Bounds on the strength of the ¹Ag → ¹Bu line of OCHCHCHCHCHCHO

C₆H₆O₂ is the planar all-trans zigzag O–CH–CH–CH–CH–CH–CH–O, numbered 1 to 8 in that order. Its chain bonds lie in the yz plane at ±30° to +y, with the even atoms towards +z, and all its angles are 120°. Its bonds, and their symmetric copies, are O1–C2 = 1.22, C2–C3 = 1.47, C3–C4 = 1.36, C4–C5 = 1.45 and C–H = 1.09 Å. Ĥ is the Coulomb Hamiltonian of 8 π electrons (50 more are frozen) in 8 orbitals: π₁² π₂² π₃² π₄² of Hartree–Fock (RHF) in cc-pVDZ, and the 4 virtual π combinations closest to the STO-3G space. Its rounded integrals define a finite-basis problem, not the continuum one. Energies are in mEh, with totals counted from E(RHF) = −380.404 Eh. The Fock levels are π₁ −551 (20% each on O1 and O8), π₂ −541 (26% each on O1 and O8), π₃ −465 (26% each on C4 and C5), π₄ −352 (28% each on C3 and C6), π₅ 99 (17% each on C3 and C6), π₆ 213 (22% each on C2 and C7), π₇ 317 (22% each on C2 and C7) and π₈ 381 (21% each on C4 and C5). Percentages are uncertified weights of orbitals on atoms and, below, of vectors in excitations i → a of the RHF determinant (only the largest are listed). The active orbitals are then relaxed to minimize the mean energy of the two states below (CASSCF), and keep their names.

ψ₀ is the lowest of 900 ¹Ag states and ψ₁ the lowest of 864 ¹Bu states (in C₂h), ω above it. Bound T = |⟨ψ₁|Σy|ψ₀⟩|, with the sum over electrons, in bohr, and this component's oscillator strength f = ⅔ωT² (ω in Eh), given sharp floors under the next level of each symmetry. The trial pairs φ₀, φ₁ start from the determinant with RHF's occupations and its best combination of single excitations (rank 0/1), and are improved by configuration interaction up to the given excitation ranks. Bounds are rounded outwards. Widths are taken from the printed bounds; other table entries, intermediate steps and diagnostics use unrounded values.

As an exception, the bounds on f come from the printed ones on T and ω. The sines s₀ and s₁ and the margin e are rounded up, and the percentage after “at least” down.

ψ₁ is 85% π₄ → π₅. The second levels, rounded down and proved by untimed Cholesky factorizations, are β = 105 for ¹Ag (31% π₄² → π₅²) and 168 for ¹Bu (23% π₂ → π₅). Filling the highest eigenvalues of y in these orbitals, 7.8, 5.92, 3.42 and 1.15, with 8 electrons gives ‖Σy‖ ≤ 36.6.

A trial state with mean energy E and spread σ is within an angle tan θ ≤ σ/(β − E) of its target; call the resulting sines s₀ and s₁. Let t = |⟨φ₁|Σy|φ₀⟩|, and let Δ_j = √(‖Σy φ_j‖² − t²) be the size of whatever else the operator makes of φ_j. Splitting each ψ along and across its φ, Cauchy–Schwarz puts T within e = s₁Δ₀ + s₀Δ₁ + s₀s₁‖Σy‖ of t cos θ₀ cos θ₁.

At rank 5/6, tan θ₀ ≤ 29.96/(105 + 115.53) and tan θ₁ ≤ 5.433/(168 − 142.67), so s₀ = 0.135 and s₁ = 0.210. There t = 2.746, Δ₀ = 1.39 (35% π₂ → π₅ and 20% π₃ → π₆) and Δ₁ = 5.47 (33% π₄ → π₆ and 26% π₄² → π₅²). So e = 0.210×1.39 + 0.135×5.47 + 0.135×0.210×36.6 ≈ 2.07, and T lies between 0.9689×2.746 − e and 2.746 + e, in [0.5, 4.9]. Temple's corrections σ²/(β − E) are 4.07 and 1.17, which put ω in [257.0, 262.3] about E₁ − E₀ = 258.20.
trial pair | dimensions | ms | t | Δ₀ | Δ₁ | s₀ | s₁ | T | ω | f
rank 0/1 | 1/8 | 0.4 | 3.628 | 1.37 | 5.86 | no bound, as E > β | – | – | – | –
rank 2/3 | 81/280 | 5 | 2.968 | 1.30 | 5.58 | 0.514 | 0.978 | [0, 26] | [−163, 327] | ≤ 150
rank 3/4 | 289/584 | 30 | 2.886 | 1.44 | 5.44 | 0.508 | 0.924 | [0, 25] | [113, 322] | [0, 135]
rank 4/5 | 611/792 | 110 | 2.752 | 1.39 | 5.47 | 0.145 | 0.516 | [0, 7.0] | [249, 263] | [0, 8.6]
rank 5/6 | 819/856 | 160 | 2.746 | 1.39 | 5.47 | 0.135 | 0.210 | [0.5, 4.9] | [257.0, 262.3] | [0, 4.2]
rank 6/7 | 891/864 | 150 | 2.739 | 1.39 | 5.47 | 0.0189 | <10⁻⁷ | [2.63, 2.85] | [258.579, 258.659] | [1.19, 1.41]

At rank 5/6, 36% of e comes from the lower state's angle alone; the upper state is 25 below its β, and the lower one 221. At rank 6/7, where one trial state is all but exact, T's interval, of first order in the errors, is 8.0% of its middle wide, while ω's, of second order, is 0.031%. This space has no diffuse or outer correlating orbitals, so the real line can lie far from the model's. The starting pair gives f = 2.02, at least 43% too high.

Varying C4–C5, with new orbitals, rank 6/7 gives:
C4–C5 | upper state | s₀ | s₁ | T | ω
1.30 Å | 78% π₄ → π₅ | 0.0191 | <10⁻⁷ | [2.59, 2.81] | [245.314, 245.390]
1.45 Å | 85% π₄ → π₅ | 0.0189 | <10⁻⁷ | [2.63, 2.85] | [258.579, 258.659]
1.60 Å | 84% π₄ → π₅ | 0.0185 | <10⁻⁷ | [2.50, 2.71] | [272.401, 272.483]
1.70 Å | 79% π₄ → π₅ | 0.0184 | <10⁻⁷ | [2.33, 2.54] | [281.110, 281.193]

The energy ω rises at each step from 1.30 Å to 1.70 Å.